Choosing moments to bound the energy of a nine-site piece of the triangular lattice in the Hubbard model

The sites, with one orbital each, lie on a triangular grid:

   1
 2   3   4   5
   6       7
 8   9

The 12 nearest-neighbour bonds are 1–2–3–4–5, 8–9, 1–3, 2–6, 3–6, 4–7, 5–7, 6–8 and 6–9. The Hamiltonian is H = −t Σ hᵢⱼ + U Σ nᵢ↑nᵢ↓, where hᵢⱼ = Σσ (c†ᵢσ cⱼσ + h.c.) hops along a bond. Here t = 1 and U = 6, so energies are in units of t.

E₀ is the lowest energy of this finite lattice model with eight electrons. Which of 10 families of constraints raise a lower bound on it most cheaply?

Bounds are rounded outwards (lower ones down, upper ones up), and in the table of candidates, shares between 1.5% and 2% are rounded down. Unless stated otherwise, gaps and percentages come from the printed numbers.

The one-electron levels are −2.970, −2.045, −1.471, 0.383, 0.578, 1 (twice), 1.501 and 2.025, so eight free electrons close a shell below a gap of 0.195, at a total of −12.21. With the interaction, the best determinant found, which breaks spin symmetry with |n↑ − n↓| up to 0.90, gives E₀ ≤ −4.7623, and a Lanczos vector of spin 0 over 15,876 determinants gives E₀ ≤ −6.2783. Their difference, 1.5160, serves as the correlation energy.

A ground state makes the matrix ⟨A†B⟩ positive semidefinite for A, B in any list of operators, and has ⟨A†(Σnᵢ − 8)⟩ = 0, so the least ⟨H⟩ under these conditions is a lower bound. The first list has 1, cᵢσ, nᵢ, nᵢ↑nᵢ↓, cᵢ↑cᵢ↓, the spins Sᵢ and their adjoints. Averaging over spin rotations and the four permutations of the sites that preserve H leaves 173 unknown moments, and the bound is −12.1393. No state has the optimal moments found. They make site 3 empty, single and double with probabilities p₀ = 0.000, p₁ = 1.000 and p₂ = 0.000, for which Cauchy–Schwarz limits √(⟨h₁₃⟩² + ⟨h₂₃⟩² + ⟨h₃₄⟩² + ⟨h₃₆⟩²) to √(8p₁)(√p₀ + √p₂) = 0.00, yet they have √(0.132² + 0.756² + 1.270² + 1.104²) = 1.85.

At site 2 the equations of motion are
  [c₂↑, H] = −c₁↑ − c₃↑ − c₆↑ + 6n₂↓c₂↑,
  [n₂↓c₂↑, H] = 6n₂↓c₂↑ − (n₂↓c₁↑ − S⁻₂c₁↓ + c†₁↓c₂↑c₂↓) − (n₂↓c₃↑ − S⁻₂c₃↓ + c†₃↓c₂↑c₂↓) − (n₂↓c₆↑ − S⁻₂c₆↓ + c†₆↓c₂↑c₂↓).
They suggest some of these 10 candidates, each taken together with adjoints, spin-rotated images and i ↔ j:
- Hubbard operators: nᵢ↓cᵢ↑ on the 9 sites
- bond hops: c†ᵢσ cⱼσ′ on the 12 bonds
- spin-dressed electrons: Sᶻᵢcⱼ↑ + S⁻ᵢcⱼ↓ on the 12 bonds
- pair-dressed holes: c†ⱼ↓cᵢ↑cᵢ↓ on the 12 bonds
- spin-3/2 operators: S⁺ᵢcⱼ↓ on the 12 bonds
- spin twists: Sᵢ×Sⱼ on the 12 bonds
- distant spin dressings: Sᶻᵢcₖ↑ + S⁻ᵢcₖ↓ on the 10 pairs i, k two bonds apart
- distant charge dressings: nᵢcₖ↑ on the 10 pairs i, k two bonds apart
- two-site density matrices: ρ ⪰ 0 on the 12 bonds
- three-site density matrices: ρ ⪰ 0 on the 15 connected triples

Each round tries every candidate left. The table gives the share of the remaining gap that it closes, and in brackets the moments that it adds. Of those that close at least 2% and a third of the round's largest share, the best per added moment is kept. A row ends when its family is kept. We stop after six rounds. Figures for sets whose bounds aren't printed use unrounded values.

candidate | round 1 | round 2 | round 3 | round 4 | round 5 | round 6
Hubbard operators | 76% (67) | 68% (39)
bond hops | 71% (298) | 60% (280) | 26% (280) | 5% (236) | 1% (236) | 0.4% (168)
spin-dressed electrons | 0% (263) | 20% (235) | 61% (313)
pair-dressed holes | 44% (237) | 9% (219) | 8% (315) | 12% (479) | 11% (479) | 23% (343)
spin-3/2 operators | 0% (209) | 6% (189) | 4% (189) | 14% (81)
spin twists | 0% (32) | 9% (32) | 4% (32) | 2% (32) | 0% (32) | 0% (14)
distant spin dressings | 0% (186) | 7% (186) | 16% (235) | 20% (394) | 17% (358) | 18% (326)
distant charge dressings | 1% (184) | 1% (184) | 4% (233) | 1.9% (431) | 1.5% (431) | 3% (367)
two-site density matrices | 45% (28)
three-site density matrices | 79% (813) | 62% (785) | 54% (764) | 42% (628) | 33% (628)

round | added | moments | largest block | seconds for the kept set | E₀ ≥ | gap/correlation energy
1 | two-site density matrices | 201 | 14 | 0.1 | −9.5266 | 214%
2 | Hubbard operators | 240 | 14 | 0.2 | −7.3156 | 68%
3 | spin-dressed electrons | 553 | 32 | 0.2 | −6.6814 | 27%
4 | spin-3/2 operators | 634 | 32 | 0.3 | −6.6269 | 23%
5 | three-site density matrices | 1262 | 32 | 2.3 | −6.5133 | 16%
6 | pair-dressed holes | 1605 | 50 | 3.3 | −6.4586 | 12%

The spin-dressed electrons work together with the two-site density matrices: they raise the bound by under 0.001 in round 1, but by 0.641 in round 2. Once the Hubbard operators are in, the gain from bond hops falls from 1.946 to 0.270. Leaving one family out of the final set multiplies its gap by 1.00 (two-site density matrices), 3.4 (Hubbard operators), 2.2 (spin-dressed electrons), 1.00 (spin-3/2 operators), 1.72 (three-site density matrices) and 1.30 (pair-dressed holes).

Here are some uncertified moments of the optima found, beside the symmetry-averaged trial state's. Some spin correlations are left out.

moment | round 1 | round 2 | round 6 | trial state
⟨n₁⟩ | 0.921 | 0.941 | 0.966 | 0.965
⟨n₂⟩ | 0.911 | 0.918 | 0.894 | 0.900
⟨n₃⟩ | 0.921 | 0.880 | 0.860 | 0.848
⟨n₄⟩ | 0.910 | 0.912 | 0.898 | 0.881
⟨n₅⟩ | 0.861 | 0.890 | 0.902 | 0.898
⟨n₆⟩ | 0.871 | 0.830 | 0.818 | 0.826
⟨n₈⟩ | 0.872 | 0.870 | 0.879 | 0.892
⟨n₁↑n₁↓⟩ | 0.026 | 0.040 | 0.038 | 0.036
⟨n₂↑n₂↓⟩ | 0.029 | 0.050 | 0.051 | 0.055
⟨n₃↑n₃↓⟩ | 0.031 | 0.062 | 0.065 | 0.069
⟨n₄↑n₄↓⟩ | 0.043 | 0.058 | 0.057 | 0.055
⟨n₅↑n₅↓⟩ | 0.036 | 0.044 | 0.042 | 0.042
⟨n₆↑n₆↓⟩ | 0.033 | 0.052 | 0.058 | 0.060
⟨n₈↑n₈↓⟩ | 0.038 | 0.043 | 0.042 | 0.042
⟨h₁₂⟩ | 0.914 | 0.852 | 0.732 | 0.753
⟨h₁₃⟩ | 0.825 | 0.666 | 0.496 | 0.428
⟨h₂₃⟩ | 0.753 | 0.674 | 0.717 | 0.721
⟨h₂₆⟩ | 1.018 | 0.818 | 0.727 | 0.673
⟨h₃₄⟩ | 1.108 | 0.926 | 0.858 | 0.816
⟨h₃₆⟩ | 0.849 | 0.794 | 0.804 | 0.863
⟨h₄₅⟩ | 0.957 | 0.719 | 0.603 | 0.577
⟨S₁·S₂⟩ | – | – | −0.345 | −0.370
⟨S₁·S₃⟩ | – | – | −0.131 | −0.080
⟨S₂·S₃⟩ | – | – | −0.127 | −0.119
⟨S₂·S₆⟩ | – | – | −0.202 | −0.201
⟨S₃·S₄⟩ | – | – | −0.201 | −0.153
⟨S₃·S₆⟩ | – | – | −0.174 | −0.184

With the multipliers checked in interval arithmetic, the families kept give −6.4586 ≤ E₀ ≤ −6.2783. For other values of U, here is the bracket with the first list and Hubbard operators, and the share of it that one more family closes.

U | −8 | −2 | 1 | 2 | 4 | 8 | 16
E₀ ≤ | −35.697 | −16.644 | −10.566 | −9.260 | −7.413 | −5.558 | −4.276
E₀ ≥ | −36.787 | −17.231 | −10.888 | −9.987 | −8.634 | −6.980 | −5.568
bond hops | 11% | 37% | 45% | 44% | 39% | 33% | 25%
spin-dressed electrons | 18% | 41% | 80% | 78% | 73% | 67% | 65%
pair-dressed holes | 21% | 26% | 14% | 11% | 7% | 7% | 7%
spin-3/2 operators | 0% | 0% | 0% | 0% | 0% | 0% | 0%
spin twists | 0% | 0% | 0% | 0% | 0% | 0% | 0%
distant spin dressings | 2% | 10% | 27% | 19% | 18% | 24% | 30%
distant charge dressings | 4% | 8% | 9% | 6% | 5% | 7% | 9%
two-site density matrices | 11% | 7% | 4% | 15% | 22% | 28% | 37%
three-site density matrices | 58% | 54% | 64% | 68% | 67% | 67% | 72%